Two-sided bounds on the three lowest D° levels of charges −2/3, −1, +2 with masses 6, 1, ∞

Particles 1, 2 and 3 have charges −2/3, −1, +2 and masses 6, 1, ∞, and move in continuous space. With ħ = 1,
H = p₁²/12 + p₂²/2 − 4/(3r₁) − 2/r₂ + 2/(3r₁₂),
where r₁ and r₂ are measured from particle 3.
The D° sector has L = 2 and odd parity. It has no s orbitals, so its continuum starts at E∞ = −4/3, the 2p energy of the pair (1, 3). Enclose its lowest levels E₁ ≤ E₂ ≤ E₃, relative to the binding energies Bₖ = E∞ − Eₖ.

Bounds and the final ranges are rounded outwards (lower ends down, upper ends up). Gaps, shortfalls and percentages in the text come from the printed numbers, unless stated otherwise.

Dropping the repulsion. Removing the positive term 2/(3r₁₂) lowers every level and leaves the hydrogenic energies −16/(3n₁²) − 2/n₂², of which those with both particles above 2p lie in the continuum. So E₁ ≥ −1.55556 (2p3d), E₂ ≥ −1.45834 (2p4d), E₃ ≥ −1.41334 (2p5d) and E₄ ≥ −1.38889 (2p6d). Particle 1's orbital is named first, and the two are coupled to L = 2. The radial functions begin 2p ∝ r₁ exp(−4r₁), 3d ∝ r₂² exp(−(2/3)r₂), 4d ∝ r₂²(1 − (1/6)r₂) exp(−0.5r₂), 5d ∝ r₂²(1 − (4/15)r₂ + 0.0152r₂²) exp(−0.4r₂) and 6d ∝ r₂²(1 − (1/3)r₂ + (2/63)r₂² − 8.82e-4r₂³) exp(−(1/3)r₂).

Bazley's projection. Part of the repulsion can be put back: summed over the lowest j of these states, Cauchy–Schwarz gives 1/r₁₂ ≥ Σ |m⟩(D⁻¹)ₘₙ⟨n| with Dₘₙ = ⟨m|r₁₂|n⟩. For 2p3d, 2p4d, 2p5d and 2p6d,
D ≈ [5.29, −1.68, −0.658, −0.385; −1.68, 10.5, −3.08, −1.21; −0.658, −3.08, 17.3, −4.75; −0.385, −1.21, −4.75, 25.5],
(2/3)D⁻¹ ≈ [0.136, 0.0257, 0.0112, 0.00536; 0.0257, 0.0730, 0.0158, 0.00680; 0.0112, 0.0158, 0.0443, 0.00917; 0.00536, 0.00680, 0.00917, 0.0283],
whose diagonal keeps 93%, 88%, 83% and 77% of their mean repulsions 0.147, 0.0828, 0.0531 and 0.0369. Adding such a matrix, unrounded, to the j energies and diagonalizing gives the bounds below, for some of the j tried. States left out keep their energies, and are named in brackets where they set a bound.
j | up to | E₁ ≥ | E₂ ≥ | E₃ ≥ | E₄ ≥
1 | 2p3d | −1.45834 (2p4d) | −1.42957 | −1.41334 (2p5d) | −1.38889 (2p6d)
2 | 2p4d | −1.43355 | −1.41334 (2p5d) | −1.38889 (2p6d) | −1.38088
3 | 2p5d | −1.43351 | −1.38961 | −1.38889 (2p6d) | −1.37415 (2p7d)
4 | 2p6d | −1.43347 | −1.38961 | −1.37415 (2p7d) | −1.36926
5 | 2p7d | −1.43345 | −1.38961 | −1.36929 | −1.36459 (2p8d)
6 | 2p8d | −1.43343 | −1.38960 | −1.36929 | −1.35827
14 | 2p16d | −1.43339 | −1.38958 | −1.36928 | −1.35826

Temple and Lehmann. Take the bound on E₄, rounded down, as ρ = −1.3583. No level lies between E₃ and ρ, so (H − E₃)(H + 1.3583) ≥ 0. Any ψ with ⟨H⟩ < −1.3583 and variance σ² then gives E₃ ≥ ⟨H⟩ − σ²/(−1.3583 − ⟨H⟩). Temple's bound uses the third Rayleigh–Ritz function, and Lehmann's the function that maximizes the right-hand side, among
ψ = [Aw₂P(Ω) + Aw₁P(Ω − 2)] exp(−4r₁ − 0.27r₂) + [Aw₂P(Ω − 2) + Aw₁P(Ω − 3)] exp(−4r₁ − r₂) + [Aw₂P(Ω − 1) + Aw₁P(Ω − 2)] exp(−4.6r₁ − 4.6r₂),
where wⱼ = xⱼ + iyⱼ, A = w₁z₂ − z₁w₂, and each P(n) is any polynomial of degree n in r₁, r₂, r₁₂ (absent for n < 0). For φ = Aw₂ exp(−4r₁ − 0.27r₂), with θᵢ the angle at particle i,
Hφ/φ ≈ −1.3698 − 1.19/r₂ + 2/(3r₁₂),
[H, r₁₂]φ/φ ≈ −10/(3r₁₂) + (2/3) cos θ₁ + 0.27 cos θ₂ + w₁/(w₂r₁₂),
so a factor 1 + (2/7)r₁₂ cancels φ's pole at r₁₂ = 0. The table gives the Ritz upper bound, that function's variance, the two lower bounds, and the gap from Lehmann to Ritz.
Ω | terms | Ritz | σ² | Temple | Lehmann | gap/B₃ | seconds
1 | 5 | −0.507 | 0.161 | – | – | – | 0.02
2 | 17 | −1.3689 | 1.95e-5 | −1.3708 | −1.3706 | 0.048 | 0.09
3 | 43 | −1.36898 | 2.40e-6 | −1.36921 | −1.36915 | 0.0048 | 0.2
4 | 89 | −1.368982 | 1.95e-7 | −1.369001 | −1.368993 | 3.1e-4 | 0.6
5 | 161 | −1.36898278 | 7.30e-9 | −1.36898347 | −1.36898319 | 1.2e-5 | 1
6 | 265 | −1.3689827846 | 7.13e-10 | −1.368982852 | −1.368982819 | 9.6e-7 | 4
Up to Ω = 1 the Ritz value exceeds −1.3583, so no lower bound is given. Interval arithmetic certifies −1.368982819 ≤ E₃ ≤ −1.3689827846, and the upper bound gives the scale B₃ ≈ 0.03565.

A certificate of 10 terms:
ψ = (1 − 0.179r₂ + 0.00689r₂² − 0.000272r₁r₂ + 0.000272r₁r₁₂ − 0.0000677r₁₂² + 0.00000218r₁₂³) Aw₂ exp(−4r₁ − 0.27r₂) + (−0.24r₂ + 0.231r₁₂) Aw₂ exp(−4r₁ − r₂) + (−0.103) Aw₁ exp(−4r₁ − r₂)
has ⟨H⟩ ≈ −1.368978 and σ² ≈ 2.30e-6. Subtracting 2.30e-6/0.010678 gives E₃ ≥ −1.36920, which is 0.0061 B₃ short of the upper bound. Refitting without each term in turn, with unrounded coefficients, multiplies the shortfall by 79, 87, 96, 1.0, 1.0, 1.1, 1.1, 3.5, 6.7, 1.3.

What mattered for E₃. With the space at Ω = 4 restricted in one way at a time, the unrounded bounds lie this far from the unrounded Ritz value at Ω = 6, in units of B₃:
restriction | terms | Ritz above | Lehmann below
full space | 89 | 1.2e-6 | 2.8e-4
without exp(−4r₁ − r₂) | 75 | 1.4e-4 | 0.012
without exp(−4.6r₁ − 4.6r₂) | 59 | 1.6e-6 | 3.8e-4
no r₁₂ in P | 46 | 2.6e-4 | 0.016
even powers of r₁₂ in P | 59 | 2.6e-5 | 0.0057
P linear in r₁₂ | 72 | 1.7e-6 | 4.5e-4
P quadratic in r₁₂ | 84 | 1.2e-6 | 2.8e-4
only the factor Aw₂ | 65 | 4.1e-5 | 0.0028
exact cusps for each factor and exponential | 52 | 0.0014 | 0.024

Level 2. The lower bound on E₃, rounded down, now serves as ρ = −1.369, with
ψ = [Aw₂P(Ω) + Aw₁P(Ω − 2)] exp(−4r₁ − 0.43r₂) + [Aw₂P(Ω − 1) + Aw₁P(Ω − 2)] exp(−4.6r₁ − 4.6r₂). Its first term has Hφ/φ ≈ −1.4258 − 0.71/r₂ + 2/(3r₁₂).
Ω | terms | Ritz | σ² | Temple | Lehmann | gap/B₂ | seconds
1 | 5 | −1.37965 | 9.81e-4 | −1.472 | −1.434 | 0.98 | 0.02
2 | 16 | −1.38811 | 2.05e-4 | −1.399 | −1.3914 | 0.059 | 0.07
3 | 38 | −1.38898 | 4.82e-5 | −1.3914 | −1.38940 | 0.0075 | 0.1
4 | 75 | −1.389065 | 9.11e-6 | −1.38952 | −1.389156 | 0.0016 | 0.3
5 | 131 | −1.389071 | 1.85e-6 | −1.389164 | −1.389091 | 3.6e-4 | 0.8
6 | 210 | −1.3890714 | 3.38e-7 | −1.389089 | −1.3890753 | 7.0e-5 | 2
At Ω = 2, by the unrounded values, Lehmann gives up about 3.9e-4 in ⟨H⟩ to cut σ² from 2.05e-4 to 6.83e-5. So −1.3890753 ≤ E₂ ≤ −1.3890714, and the upper bound gives the scale B₂ ≈ 0.05574.

A certificate of 9 terms:
ψ = (1 − 0.075r₂ + 0.061r₁₂ − 0.0059r₁r₂ + 0.006r₁r₁₂ − 0.0052r₁₂² − 0.00081r₂³ − 0.0000058r₁r₂r₁₂ + 0.00012r₁₂³) Aw₂ exp(−4r₁ − 0.43r₂)
has ⟨H⟩ ≈ −1.388733 and σ² ≈ 1.98e-5. Subtracting 1.98e-5/0.019733 gives E₂ ≥ −1.38974, which is 0.012 B₂ short of the upper bound. Refitted without each term in turn, the shortfall grows by factors of 17, 2.8, 2.0, 1.1, 1.1, 1.6, 34, 1.0, 1.3. With so few terms the bound is still weaker than Bazley's −1.38958.

Uncertified moments of three trial functions for E₂, where a cusp is the mean logarithmic slope of ψ/A at contact:
function | Ritz, Ω = 2 | Lehmann, Ω = 2 | Ritz, Ω = 6
⟨r₁⟩ | 0.6252 | 0.6252 | 0.6251
⟨r₂⟩ | 14.06 | 13.45 | 15.69
⟨r₁₂⟩ | 14.08 | 13.47 | 15.71
⟨1/r₁₂⟩ | 0.09233 | 0.09974 | 0.08344
cusp in r₁ (Kato's value: −4) | −4.000 | −4.000 | −4.000

Level 1. The lower bound on E₂, rounded down, now serves as ρ = −1.3891, with
ψ = [Aw₂P(Ω) + Aw₁P(Ω − 2)] exp(−4r₁ − 0.58r₂) + [Aw₂P(Ω − 1) + Aw₁P(Ω − 2)] exp(−4.6r₁ − 4.6r₂). Its first term has Hφ/φ ≈ −1.5015 − 0.26/r₂ + 2/(3r₁₂).
Ω | terms | Ritz | σ² | Temple | Lehmann | gap/B₁ | seconds
0 | 1 | −1.423 | 0.00130 | −1.462 | −1.462 | 0.39 | 0.01
1 | 5 | −1.43179 | 2.03e-4 | −1.4366 | −1.4340 | 0.022 | 0.02
2 | 16 | −1.432479 | 3.55e-5 | −1.43330 | −1.43272 | 0.0024 | 0.06
3 | 38 | −1.432524 | 6.37e-6 | −1.43268 | −1.432570 | 4.6e-4 | 0.1
4 | 75 | −1.4325278 | 1.19e-6 | −1.432556 | −1.4325357 | 8.0e-5 | 0.3
5 | 131 | −1.43252799 | 1.75e-7 | −1.4325321 | −1.4325291 | 1.1e-5 | 0.9
6 | 210 | −1.432528006 | 2.41e-8 | −1.43252857 | −1.43252815 | 1.5e-6 | 2
At Ω = 2, by the unrounded values, Lehmann gives up about 8.2e-5 in ⟨H⟩ to cut σ² from 3.55e-5 to 1.35e-5. So −1.43252815 ≤ E₁ ≤ −1.432528006, and the upper bound gives the scale B₁ ≈ 0.09919.

A certificate of 8 terms:
ψ = (1 + 0.12r₁₂ + 0.022r₂² − 0.033r₁r₂ + 0.033r₁r₁₂ − 0.013r₁₂² + 0.00047r₁₂³) Aw₂ exp(−4r₁ − 0.58r₂) + (−0.021) Aw₁ exp(−4r₁ − 0.58r₂)
has ⟨H⟩ ≈ −1.432489 and σ² ≈ 6.07e-6. Subtracting 6.07e-6/0.043389 gives E₁ ≥ −1.43263, which is 0.0010 B₁ short of the upper bound. Refitted without each term in turn, the shortfall grows by factors of 85, 8.1, 53, 2.5, 2.5, 3.7, 2.1, 1.2.

Where the slack in E₁ is. By quadrature, each range of the larger distance holds these shares of the Ritz function's probability and variance:
max(r₁, r₂) | probability at Ω = 4 | σ² at Ω = 2 | σ² at Ω = 4
below 0.2 | < 0.1% | 0.5% | 0.4%
0.2 to 1 | < 0.1% | 44.2% | 62.6%
1 to 8 | 57.3% | 45.9% | 30.7%
8 to 20 | 42.6% | 9.0% | 5.6%
above 20 | 0.1% | 0.4% | 0.7%

Bazley's slack. At j = 14, with an eigenvector of about 0.885 2p3d − 0.463 2p4d − 0.043 2p5d − 0.023 2p6d + …, the bound E₁ ≥ −1.43339 falls short of the best upper bound by 0.0087 B₁. By the unrounded bounds, adding the single state 3p3d recovers 0.36% of the shortfall, 3d3p 2.3%, 3p4d 0.0074%, 3d4p 0.0028%, 3d4f 7.5% and 4p3d 0.035%. These gains needn't add, and these states together recover 10%.

What follows. Far out, particle 2 feels −4/(3r), so B = 8/(9ν²) defines an effective quantum number ν. The last 3 columns show how far each lower bound falls short of the best upper one, divided by that level's scale.
k | Bₖ | ν | no repulsion | Bazley | Lehmann
1 | 0.099194672 to 0.099194817 | 2.9934 to 2.9936 | 1.2 | 0.0087 | 1.5e-6
2 | 0.0557380 to 0.0557420 | 3.9933 to 3.9935 | 1.2 | 0.0091 | 7.0e-5
3 | 0.0356494512 to 0.0356494857 | 4.9934 to 4.9935 | 1.2 | 0.0083 | 9.6e-7